Casimir inequalities for a spin-(5/2, ½) Heisenberg strip with two sites, two triangles and three squares per cell

Each cell n ∈ ℤ has spins aₙ and bₙ of lengths 5/2 and ½ (ħ = 1), and

H = Σₙ [aₙ·bₙ + bₙ·aₙ₊₁ + aₙ·aₙ₊₁ + aₙ·aₙ₊₂ + bₙ·bₙ₊₂].

Bound the ground-state energy per cell, e, in exact rationals by adding angular momenta.

Bounds are rounded outwards (lower ones down, upper ones up), but a fraction's decimal after ≈ is rounded to the nearest. The gap and percentages come from the printed bounds, and the one after “at most” is rounded up.

Averaged over n, let x = ⟨aₙ·bₙ + bₙ·aₙ₊₁⟩/2, y = ⟨aₙ·aₙ₊₁⟩, z = ⟨aₙ·aₙ₊₂⟩ and u = ⟨bₙ·bₙ₊₂⟩, so that e = 2x + y + z + u. A block here is two groups of spins, with one coupling inside each and one between them. The pairs in a group of total length A add up to [A(A + 1) − Σs(s + 1)]/2, and groups of lengths A ≥ B have a scalar product in [−B(A + 1), AB]. A block's lowest level, averaged over its images under the lattice's symmetries, is a linear inequality on the means, and a linear program combines these.

Single bonds give x ≥ −7/4, y ≥ −35/4, z ≥ −35/4 and u ≥ −3/4, so e ≥ −7/2 − 35/4 − 35/4 − 3/4 = −87/4 = −21.75.

Blocks of three spins:
- With a₁ + a₂ of length 0, 1, 2, 3, 4 or 5, 8 b₁·(a₁ + a₂) + a₁·a₂ is at least −35/4, −63/4, −71/4, −75/4, −75/4 or −71/4, so 16x + y ≥ −75/4 (the last optimum had −147/4).
- With a₁ + a₃ of length 0, 1, 2, 3, 4 or 5, 4 a₂·(a₁ + a₃) + 7 a₁·a₃ is at least −245/4, −273/4, −273/4, −237/4, −165/4 or −65/4, so 8y + 7z ≥ −273/4 (was −525/4).
- a₃·(a₁ + a₅) ≥ −5/2×(5 + 1), so z ≥ −15/2 (was −35/4).
- b₃·(b₁ + b₅) ≥ −½×(1 + 1), so u ≥ −1/2 (was −3/4).
Then e = (1/8)(16x + y) + (7/64)(8y + 7z) + (15/64)z + u ≥ −75/32 − 1911/256 − 225/128 − 1/2 = −3089/256 ≈ −12.0664. An optimal point is x = −537/512, y = −63/32, z = −15/2, u = −1/2. Such blocks of four gain nothing in x, y, z and u alone.

Blocks of five spins:
- With a₂ + a₃ of length 0, 1, 2, 3, 4 or 5, 8 (a₂ + a₃)·(a₁ + b₂ + a₄) + 13 a₂·a₃ is at least −455/4, −611/4, −715/4, −767/4, −767/4 or −715/4, so 16x + 29y + 16z ≥ −767/4 (was −1551/8).
Then e = (3/32)(16x + y) + (1/32)(16x + 29y + 16z) + (1/2)z + u ≥ −225/128 − 767/128 − 15/4 − 1/2 = −12. An optimal point is x = −59/56, y = −53/28, z = −15/2, u = −1/2. Such blocks of six gain nothing in x, y, z and u alone.

Bring in the uncoupled p = ⟨aₙ·aₙ₊₃⟩ and q = ⟨aₙ·aₙ₊₄⟩, which must cancel in the end:
- With a₂ + b₂ + a₄ of length ½, 3/2, 5/2, 7/2, 9/2 or 11/2, −a₁·(a₂ + b₂ + a₄) + a₂·b₂ + a₂·a₄ + b₂·a₄ is at least −10, −11, −11, −10, −8 or −5, so x − y + z − p ≥ −11.
- Of the 11 choices of length for a₁ + a₂ + a₄ + a₅, 12 a₃·(a₁ + a₂ + a₄ + a₅) + 5 (a₁·a₂ + a₁·a₄ + a₁·a₅ + a₂·a₄ + a₂·a₅ + a₄·a₅) is least at 5 and 6, the first giving −180 − 25/2 = −385/2, so 34y + 29z + 10p + 5q ≥ −385/2.
- With a₁ + a₂ of length 0, 1, 2, 3, 4 or 5, −8 a₅·(a₁ + a₂) + 5 a₁·a₂ is at least −175/4, −235/4, −275/4, −295/4, −295/4 or −275/4, so 5y − 8p − 8q ≥ −295/4.
- With a₁ + a₅ of length 0, 1, 2, 3, 4 or 5, 2 a₃·(a₁ + a₅) + a₁·a₅ is at least −35/4, −59/4, −79/4, −91/4, −95/4 or −95/4, so 4z + q ≥ −95/4.
Then e = (7/58)(16x + y) + (2/29)(x − y + z − p) + (5/203)(34y + 29z + 10p + 5q) + (9/406)(5y − 8p − 8q) + (11/203)(4z + q) + u ≥ −525/232 − 22/29 − 275/58 − 2655/1624 − 1045/812 − 1/2 = −4541/406 ≈ −11.1847. An optimal point is x = −2549/2436, y = −4891/2436, z = −16039/2436, u = −1/2, p = 13099/2436, q = 6301/2436.

Bring in the uncoupled r = ⟨aₙ·bₙ₊₁ + bₙ·aₙ₊₂⟩/2 and t = ⟨aₙ·bₙ₊₂ + bₙ·aₙ₊₃⟩/2, which must cancel in the end:
- Of the 11 choices of length for a₁ + a₂ + a₃ + a₅, −8 b₃·(a₁ + a₂ + a₃ + a₅) + a₁·a₂ + a₁·a₃ + a₁·a₅ + a₂·a₃ + a₂·a₅ + a₃·a₅ is least at 3 and 4, the first giving −12 − 23/2 = −47/2, so −8x + 2y + 2z + p + q − 16r − 8t ≥ −47/2.
- Of the 11 choices of length for a₁ + a₂ + b₂ + a₄ + a₅, 13 a₃·(a₁ + a₂ + b₂ + a₄ + a₅) + 5 (a₁·a₂ + a₁·b₂ + a₁·a₄ + a₁·a₅ + a₂·b₂ + a₂·a₄ + a₂·a₅ + b₂·a₄ + b₂·a₅ + a₄·a₅) is least at 11/2 and 13/2, the first giving −845/4 + 0 = −845/4, so 18x + 36y + 31z + 10p + 5q + 10r + 5t ≥ −845/4.
- With a₁ + a₂ + b₃ of length ½, 3/2, 5/2, 7/2, 9/2 or 11/2, 9 b₁·(a₁ + a₂ + b₃) + a₁·a₂ + a₁·b₃ + a₂·b₃ is at least −31/2, −37/2, −41/2, −43/2, −43/2 or −41/2, so 18x + y + 9u + r + t ≥ −43/2.
- With a₁ + b₁ and b₃ + a₄ of lengths (2, 2), (2, 3), (3, 2) or (3, 3), −3 (a₁ + b₁)·(b₃ + a₄) + 2 a₁·b₁ + 3 b₃·a₄ is at least −12 − 7/2 − 21/4 = −83/4, −18 − 7/2 + 15/4 = −71/4, −18 + 5/2 − 21/4 = −83/4 or −27 + 5/2 + 15/4 = −83/4, so 5x − 3u − 3p − 6t ≥ −83/4.
- Of the 12 choices of length for a₁ + a₂ and b₃ + a₅, −12 (a₁ + a₂)·(b₃ + a₅) + 9 a₁·a₂ + 11 b₃·a₅ is least at (2, 2), (3, 3) and (4, 3), the first giving −48 − 207/4 − 77/4 = −119, so 9y − 12p − 12q − r − 12t ≥ −119.
Then e = (176284/9362279)(−8x + 2y + 2z + p + q − 16r − 8t) + (191757/9362279)(18x + 36y + 31z + 10p + 5q + 10r + 5t) + (909023/9362279)(18x + y + 9u + r + t) + (64158/9362279)(5x − 3u − 3p − 6t) + (228599/9362279)(5y − 8p − 8q) + (6049/9362279)(9y − 12p − 12q − r − 12t) + (766311/9362279)(4z + q) + (1373546/9362279)u ≥ −4142674/9362279 − 162034665/37449116 − 39087989/18724558 − 2662557/18724558 − 67436705/37449116 − 719831/9362279 − 72799545/37449116 − 686773/9362279 = −407969119/37449116 ≈ −10.8940.

All two-group blocks of up to six among nine consecutive spins (ordered a₁, b₁, a₂, …), with 12 unknowns, give e ≥ −10.7508 from 12 inequalities, a separate certificate that is not printed. The uncoupled p, q, r and t were picked with hindsight, by trying subsets of the means in this program's certificate.

From above, take products of blocks in which two groups at full length are coupled to their least total spin. The projection theorem gives the moments, and a bond between blocks has their product. Periods of 1, 2, 3 and 4 cells were searched.
- Single spins, repeated every four cells: point a₁, a₂, b₃, b₄ up and b₁, b₂, a₃, a₄ down. Then x = (−6×5/4 + 2×5/4)/8 = −5/8, y = (2×25/4 − 2×25/4)/4 = 0, z = −25/4 and u = −1/4, so e ≤ −31/4 = −7.75.
- Pairs: nothing lower was found.
- Up to four spins, repeated every four cells: couple a₂ + b₃ + a₅ (spin 11/2) with a₃ to total spin 3, pointing up, so that, for example, ⟨a₃·b₃⟩ = −65/44, ⟨a₂·a₃⟩ = −325/44, ⟨bᶻ₃⟩ = 39/88, ⟨aᶻ₂⟩ = 195/88 and ⟨aᶻ₃⟩ = −15/8; couple b₂ + a₄ (spin 3) with b₄ to total spin 5/2, pointing down, so that ⟨b₂·b₄⟩ = −1/3, ⟨a₄·b₄⟩ = −5/3, ⟨bᶻ₂⟩ = −10/21, ⟨aᶻ₄⟩ = −50/21 and ⟨bᶻ₄⟩ = 5/14; point b₁ down. Then x = (−2×195/176 − 2×325/308 − 65/44 − 5/3 + 25/28 + 975/1232)/8 = −3055/4224, y = (38025/7744 − 325/44 + 125/28 − 1625/308)/4 = −178225/216832, z = (−2925/704 − 2×1625/308 − 325/44)/4 = −108875/19712 and u = (−2×39/176 − 1/3 − 25/147)/4 = −12245/51744, so e ≤ −18278495/2276736 ≈ −8.0284.

Numerically, locally translation-invariant density matrices on 7 spins certify e ≥ −10.971 (5 s for the best cluster tried), and a matrix-product state of bond dimension 32 certifies e ≤ −9.808 (2 s). The gap between the rational bounds −10.7508 (from all two-group blocks) and −18278495/2276736 is 2.72, about 28% of |e| ≈ 9.808. By the numerical bounds, the rational lower bound's own error is at most 35% of that gap.

The matrix-product state has x = −0.938, y = −1.448, z = −6.260, u = −0.224, p = 3.247, q = 3.866, r = 1.065 and t = 0.333 (uncertified). Its excess over −407969119/37449116, which includes its own error, is the sum of each inequality's slack times its multiplier:

inequality | slack | multiplier | product
−8x + 2y + 2z + p + q − 16r − 8t ≥ −47/2 | 2.997 | 176284/9362279 | 0.056
18x + 36y + 31z + 10p + 5q + 10r + 5t ≥ −845/4 | 12.293 | 191757/9362279 | 0.252
18x + y + 9u + r + t ≥ −43/2 | 2.550 | 909023/9362279 | 0.248
5x − 3u − 3p − 6t ≥ −83/4 | 4.993 | 64158/9362279 | 0.034
5y − 8p − 8q ≥ −295/4 | 9.606 | 228599/9362279 | 0.235
9y − 12p − 12q − r − 12t ≥ −119 | 15.551 | 6049/9362279 | 0.010
4z + q ≥ −95/4 | 2.576 | 766311/9362279 | 0.211
u ≥ −1/2 | 0.276 | 1373546/9362279 | 0.040

These products, from the rounded means, add up to 1.086.